31 spin-polarized electrons in a three-dimensional parabolic dot

N = 31 spin-polarized electrons have H = Σ½(pᵢ² + rᵢ²) + ΣV(rᵢⱼ) on ℝ³, in oscillator units, with V = 0.5/r for each of 465 pair distances r. This is Hooke's atom with ω = 4 in atomic units. E is the ground-state energy.

Bounds are rounded outwards (lower ones down, upper ones up), and the constants in the tangent and Onsager bounds in the safe direction. Gaps come from the printed numbers.

Filling shells gives 1 × 1.5 + 3 × 2.5 + 6 × 3.5 + 10 × 4.5 + 11 × 5.5 = 135.5 for V = 0, of which 134 is internal. Keeping fractions x of the internal kinetic energy and y of the trap leaves 134√(xy).

Tangent: convexity in r² gives 1/r ≥ 3/(2 × 3.4) − r²/(2 × 3.4³). Over 465 pairs that uses 31 × 0.5/3.4³ ≤ 0.39437 of the trap, so E ≥ 1.5 + 134√0.60563 + 348.75/3.4, at least 208.35.

Pairs: give them 0.05 of the kinetic energy and 0.42 of the trap, as 0.1p²/31 + 0.42r²/62 + 0.5/r each. Its levels are certified to be at least 0.2340 in odd states. So E ≥ 1.5 + 134√(0.95 × 0.58) + 465 × 0.2340 ≥ 209.77. Giving them everything, as Hall and Post do, yields 178.10.

Onsager: centre a countercharge 31 on the centre of mass, ρ = 0, filling a ball of radius 3.3. Its potential is at least 46.5(1 − ρ²/32.67)/3.3, and its self-energy is 576.6/3.3. Spreading each electron in a ball of radius 3.3/∛31 costs at most 0.9∛31/3.3. As field energy is positive, ΣV + 0.43132 × ½Σρᵢ² ≥ 0.5 × (262.090 − 26.559) up to rounding, so E ≥ 1.5 + 134√0.56868 + 117.765, at least 220.31.

From above, average the C(15, 11) determinants of least quanta at internal frequency Ω. By relative quanta q, with 1/r in units of √(Ω/2π):
q | pairs | ⟨1/r⟩ | product
1 | 2535/16 | 4/3 | 211.250
3 | 1445/8 | 1 | 180.625
5 | 1619/16 | 5/6 | 84.323
7 | 99/4 | 35/48 | 18.047
The sum is 494.245, so the energy is 1.5 + 67(Ω + 1/Ω) + 98.588√Ω, and Ω = 0.73 gives E ≤ 226.43.

Relative to the shift 226.43 − 135.5, the gaps are 20% for the tangent, 18% for pairs and 6.7% for Onsager, so 220.31 ≤ E ≤ 226.43.

For other N:
N | free | tangent point | tangent bound | radius | Onsager | Ω | upper
15 | 52.5 | 2.95 | 71.10 | 2.85 | 73.11 | 0.81 | 75.47
30 | 130 | 3.35 | 198.50 | 3.25 | 209.62 | 0.74 | 215.49
32 | 141 | 3.4 | 218.32 | 3.3 | 231.18 | 0.73 | 237.52
62 | 339 | 3.95 | 598.48 | 3.8 | 650.26 | 0.65 | 665.18